Is there a complete gap above band 6 of a hexagonal lattice with plane group p3?

An atom in the infinite continuum has H = −∇² + V with

V = 0.8 [cos(2x − y) + cos(x − 2y) + cos(x + y)] − 0.4 [sin(2x − y) − sin(x − 2y) − sin(x + y)] − 0.4 [sin 2x − sin 2y − sin(2x − 2y)].

The coordinates are the phases bᵢ·r of the cell's reciprocal basis, so ∇² = ∂x² + ∂x∂y + ∂y², with energies in units of ħ²b₁²/2m. Reciprocal vectors G = (h, j) have integer entries, and |G|² = h² + hj + j². Bound Δ = min E₇(k) − max E₆(k), over the whole Brillouin zone of the primitive cell.

Bounds are rounded outwards (lower ones down, upper ones up), and squared distances are rounded up. Percentages and bounds on Δ come from the printed numbers, unless marked “before rounding” or “by slope”.

Term by term V ≥ −(0.8×3 + 0.4×3 + 0.4×3) = −4.8, and subdividing the cell proves V ≥ v = −2.48. Treated as separate oscillators (uncertified), the wells give Δ ≈ 1.3.

well at (in units of π) | per primitive cell | V | curvatures κ | quanta √(2κ) | lowest level
(0.56, 0.69) | 3 | −2.47 | 2.21, 5.69 | 2.10, 3.37 | 0.27

Symmetry and time reversal leave 1/6 of the zone, a triangle with corners Γ = (0, 0), K′ = (2/3, −1/3) and K = (1/3, 1/3), where |k|² ≤ 1/3. Plane waves up to a cutoff give upper bounds. On the rest H(k) ≥ d(G) = (|G| − |k|max)² − 2.48. If every d exceeds 2, subtracting Σ V|G⟩⟨G|V/(d − 2) over them (Schur) gives a lower matrix, whose levels below 2 are lower bounds at every k. Where a coarse search puts the edges, the two matrices give:

G² up to | waves | least d | E₆ at (2/5, −1/5) | E₇ at Γ
3 | 13 | (√4 − 0.577)² − 2.48 ≈ −0.5 | ≤ 1.7114, no lower bound | ≤ 1.9677, no lower bound
4 | 19 | (√7 − 0.577)² − 2.48 ≈ 1.8 | ≤ 1.6563, no lower bound | ≤ 1.7446, no lower bound
13 | 55 | (√16 − 0.577)² − 2.48 ≈ 9.2 | [1.5792, 1.5805] | [1.6309, 1.6346]
27 | 97 | (√28 − 0.577)² − 2.48 ≈ 19.7 | [1.579646, 1.579688] | [1.632689, 1.632712]
49 | 187 | (√52 − 0.577)² − 2.48 ≈ 41.5 | [1.5796569, 1.5796570] | [1.6326962, 1.6326963]

With 187 waves, the symmetry points and corners show that Δ ≤ 1.6327 − 1.4525 = 0.1802:

k | levels for V = 0 | lower bands, roughly | E₆ | E₇
Γ | 0, 1 (×6) | −0.446, −0.061, −0.061, 0.862, 0.862 | [1.2818, 1.2819] | [1.6326, 1.6327]
M = (1/2, 0) | 1/4 (×2), 3/4 (×2), 7/4 (×4) | −0.304, −0.249, −0.111, 0.787, 1.123 | [1.4525, 1.4526] | [1.7909, 1.7910]
K′ | 1/3 (×3), 4/3 (×3), 7/3 (×6) | −0.270, −0.231, −0.183, 0.874, 1.078 | [1.3404, 1.3405] | [1.9216, 1.9217]

In between, use that H(k) − |k|² is affine in k. Cut the domain into six cells and freeze the six lowest states of each centre. Their top Ritz value is at least E₆ and convex in k, so the corners prove E₆ ≤ 1.7636, as the worst cell keeps the better bound that the same test gave on a larger cell, from which it was cut:

corners | top Ritz value there | bound kept from a larger cell
Γ, (1/3, −1/6), (1/6, 1/6) | 1.2920, 1.5732, 1.5748 | –
(1/6, 1/6), (1/3, −1/6), (1/3, 1/12) | 1.5708, 1.5841, 1.6898 | –
(1/6, 1/6), (1/3, 1/12), K | 1.7054, 1.5696, 1.3733 | –
(1/3, −1/6), (1/2, 0), (1/3, 1/12) | 1.7647, 1.4763, 1.5827 | 1.7636 on (1/3, −1/6), K′, K
(1/3, −1/6), K′, (1/2, 0) | 1.7193, 1.3691, 1.5291 | –
(1/3, 1/12), (1/2, 0), K | 1.5548, 1.5016, 1.3916 | –

For E₇, cut the domain afresh, and in each cell add to the lower matrix a large multiple of the projector on the centre's six lowest states. That has rank six, so the least eigenvalue μ is still at most E₇. For any point c, μ − |k − c|² is concave in k, so its least value at the corners bounds the whole cell. With rounded entries this gives E₇ ≥ 1.5568:

corners | μ there | c | squared distance to c | least difference
Γ, (1/3, −1/6), (1/6, 1/6) | 1.5909, 1.7000, 1.7026 | Γ | 0, 0.0834, 0.0834 | 1.5909
(1/6, 1/6), (1/3, −1/6), (1/3, 1/12) | 1.7087, 1.7060, 1.5679 | (1/3, 1/12) | 0.0209, 0.0625, 0 | 1.5679
(1/6, 1/6), (1/3, 1/12), K | 1.5660, 1.6878, 1.9016 | (1/6, 1/6) | 0, 0.0209, 0.0834 | 1.5660
(1/3, −1/6), (1/2, 0), (1/3, 1/12) | 1.5591, 1.7820, 1.6799 | (1/3, −1/6) | 0, 0.0834, 0.0625 | 1.5591
(1/3, −1/6), K′, (1/2, 0) | 1.5568, 1.8928, 1.7406 | (1/3, −1/6) | 0, 0.0834, 0.0834 | 1.5568
(1/3, 1/12), (1/2, 0), K | 1.6977, 1.7469, 1.8889 | (1/3, 1/12) | 0, 0.0209, 0.0625 | 1.6977

Conversely, E₆ ≥ 1.59287002 at about (0.337, −0.003), found by the bisection below, and E₇ ≤ 1.63269625 at Γ, so Δ ≤ 0.03982623. The slack is the distance to that, as a share of its size. Now bisect the worst cell repeatedly, each half keeping its parent's bound if that is better. Here the corner values and distances aren't rounded. For comparison, the last column uses only that √(E + 2.48) has slope at most 1 in k, with at least as many cells.

cells | max E₆ ≤ | min E₇ ≥ | Δ ≥ | slack | time | Δ ≥, by slope
1 + 1 | 1.9511 | 1.3317 | −0.6194 | 1655% | 87 ms | −2.6305
6 + 6 | 1.7636 | 1.5568 | −0.2068 | 619% | 0.7 s | −1.2689
24 + 24 | 1.6283 | 1.6264 | −0.0019 | 105% | 2.7 s | −0.6189
100 + 100 | 1.5984 | 1.6326 | 0.0342 | 14% | 11 s | −0.2271
400 + 100 | 1.59343 | 1.63269 | 0.03926 | 1.4% | 16 s | −0.0464
1600 + 100 | 1.59287039 | 1.63269624 | 0.03982585 | 0.00095% | 43 s | 0.0149

So 0.03982585 ≤ Δ ≤ 0.03982623, and the gap is complete. Before rounding, the cutoff's uncertainty in the two levels behind the upper bound makes up 1.8% of this interval. Discarding the cells whose bounds rule them out puts the maximum within 0.062 of (0.337, −0.003) and the minimum within 0.00015 of Γ, up to symmetry, so the gap is indirect. The symmetry points and corners alone overestimate Δ by at least 1.6326 − 1.4526 − 0.03983 = 0.14017. The oscillator estimate is about 33 times the gap.

The same proof at other depths gives:

V scaled by | max E₆ | min E₇ | Δ
0.25 | [1.8013, 1.8015] | [1.2255, 1.2256] | [−0.5760, −0.5757]
0.5 | [1.7593, 1.7600] | [1.4036, 1.4037] | [−0.3564, −0.3556]
0.75 | [1.6899, 1.6912] | [1.5379, 1.5380] | [−0.1533, −0.1519]
1 | [1.59287002, 1.59287039] | [1.63269624, 1.63269625] | [0.03982585, 0.03982623]

The gap opens between 0.75 and 1 times this depth.